Certifying the spin gap of a C₁₂H₁₂ non-Kekulé diradical with one hexagon in the Pariser–Parr–Pople model

The molecule is C₁₂H₁₂, with the SMILES [CH2]C(=C)c1ccc(C=C)cc1[CH2]. Its 12 carbons, numbered in that order, have one π orbital each, and the 12 bonds are 1–2–3, 4–5–6–7–8–9, 10–11–12, 2–4, 4–11 and 7–10. The Hamiltonian is H = −t Σ hᵢⱼ + U Σ nᵢ↑nᵢ↓ + Σ Vᵢⱼ(nᵢ − 1)(nⱼ − 1), where hᵢⱼ = Σσ (c†ᵢσ cⱼσ + h.c.) hops along a bond. Here t = 2.4 eV and U = 11.26 eV. The geometry is idealized as flat, with bonds of 1.4 Å, regular rings, radial bonds from the rings and 120° angles in the chains; 1–2–4–5 and 10–7–8–9 are trans. The last sum has each pair of atoms once. At r Å apart, Vᵢⱼ is Ohno's form U/√(1 + (Ur/14.4)²) rounded to 0.01 eV, which at the shortest distances gives 7.59 eV at 1.40 Å, 5.25 eV at 2.425 Å and 4.68 eV at 2.80 Å.

For 12 π electrons in this finite lattice model, E(S) is the lowest energy with total spin S. Which spin lies lowest, and by how much?

Bounds are rounded outwards (lower ones down, upper ones up). Gaps and ratios come from the rounded numbers.

The Hückel levels are ±5.554, ±4.313, ±3.227, ±2.641, ±1.510 and 0 (twice) eV, so 12 free electrons leave an open shell, with two in the two orbitals at 0 eV. That level is spanned by |1⟩ − |3⟩ and |1⟩ − |4⟩ + |6⟩ − |10⟩ + 2|12⟩. Atoms 1, 3, 4, 6, 8, 10 and 12 form one sublattice, against five in the other, so Ovchinnikov's rule suggests S = 1. The table has the first four of the seven possible spins.

S | multiplets | free electrons | E(S) ≤ (Lanczos vector)
0 | 226,512 | −34.49 | −24.660
1 | 382,239 | −34.49 | −24.806
2 | 196,625 | −31.47 | −22.446
3 | 44,044 | −26.19 | −18.553

The trial states suggest Δ = E(0) − E(1) ≈ 0.146 eV, but a positive lower bound on Δ needs a lower bound on E(0) above −24.806 eV. We minimize ⟨H⟩ over moments for which ⟨A†B⟩ is a positive semidefinite matrix, and verify the dual solution in interval arithmetic. The sector enters as ⟨A†Z⟩ = 0 for Z = Σnᵢ − 12 and the total Sᶻ − S and S⁺, which annihilate a multiplet's top state. Moments are averaged over particle–hole conjugation. Rung 0 draws A and B from 1, cᵢσ, nᵢ, nᵢ↑nᵢ↓, cᵢ↑cᵢ↓ and the spins Sᵢ, and each later rung adds a family, all together with adjoints, spin-rotated images and i ↔ j.

rung | added | moments | seconds | E(0) ≥ | E(1) ≥ | Δ ≥ | Δ ≤
0 | – | 311 and 552 | 0.4 | −34.492 | −34.492 | −9.686 | 9.832
1 | nᵢ↓cᵢ↑ on the 12 atoms | 408 and 750 | 0.7 | −29.656 | −29.193 | −4.850 | 4.533
2 | c†ᵢσ cⱼσ′ and cᵢσ cⱼσ′ on the 12 bonds | 876 and 1864 | 5.4 | −26.485 | −26.131 | −1.679 | 1.471
3 | Sᶻᵢcⱼ↑ + S⁻ᵢcⱼ↓ on the 12 bonds | 1216 and 2544 | 12 | −25.877 | −25.771 | −1.071 | 1.111
4 | nᵢcⱼ↑ on the 12 bonds | 1756 and 3640 | 33 | −25.565 | −25.464 | −0.759 | 0.804

No rung proves Δ > 0: the last leaves 0.905 eV between the bounds on E(0), which is 6.2 times the expected gap. The differences of each rung's two lower bounds, −0.463, −0.354, −0.106 and −0.101 eV from rung 1 on, are only estimates, and rungs 1, 2, 3 and 4 have the sign opposite to the trial states'.

Fixing Sᶻ = 0 alone could never prove this order, since the triplet has such a component too. At rung 2 the bound with no condition on the spin is −26.566 eV, against −26.485 eV for S = 0.

Some uncertified moments at rung 4, beside the trial states', are:

moment | S = 0, optimum | S = 0, trial | S = 1, optimum | S = 1, trial
⟨Sᶻ₁⟩ | 0.000 | 0.000 | 0.296 | 0.306
⟨Sᶻ₂⟩ | 0.000 | 0.000 | −0.066 | −0.080
⟨Sᶻ₃⟩ | 0.000 | 0.000 | 0.299 | 0.308
⟨Sᶻ₄⟩ | 0.000 | 0.000 | 0.085 | 0.100
⟨Sᶻ₅⟩ | 0.000 | 0.000 | −0.022 | −0.046
⟨Sᶻ₆⟩ | 0.000 | 0.000 | 0.068 | 0.082
⟨Sᶻ₇⟩ | 0.000 | 0.000 | −0.015 | −0.037
⟨Sᶻ₈⟩ | 0.000 | 0.000 | 0.006 | 0.013
⟨h₁₂⟩ | 1.200 | 1.272 | 1.209 | 1.235
⟨h₂₃⟩ | 1.194 | 1.261 | 1.201 | 1.228
⟨h₂₄⟩ | 0.788 | 0.556 | 0.762 | 0.679
⟨h₄₅⟩ | 1.219 | 1.296 | 1.201 | 1.216
⟨h₄,₁₁⟩ | 0.979 | 1.025 | 0.980 | 0.992
⟨h₅₆⟩ | 1.279 | 1.229 | 1.294 | 1.296
⟨h₆₇⟩ | 1.133 | 1.198 | 1.122 | 1.133
⟨h₇₈⟩ | 0.746 | 0.674 | 0.753 | 0.676
electrons per orbital at −2.641 | 1.938 | 1.932 | 1.932 | 1.931
electrons per orbital at −1.510 | 1.889 | 1.889 | 1.865 | 1.886
electrons per orbital at 0.000 | 1.000 | 1.000 | 1.000 | 1.000
electrons per orbital at 1.510 | 0.111 | 0.111 | 0.135 | 0.114

For the plain Hubbard model on the same graph, in units of t, the first rungs give these lower bounds on Δ.

model | E(1) ≤ | E(0) ≤ | difference | rung 1 | rung 2 | rung 3
Hubbard, U = 1t | −11.820 | −11.777 | 0.043 | −0.311 | −0.286 | −0.105
Hubbard, U = 2t | −9.705 | −9.645 | 0.060 | −0.656 | −0.594 | −0.219
Hubbard, U = 4t | −6.682 | −6.604 | 0.078 | −1.162 | −1.035 | −0.389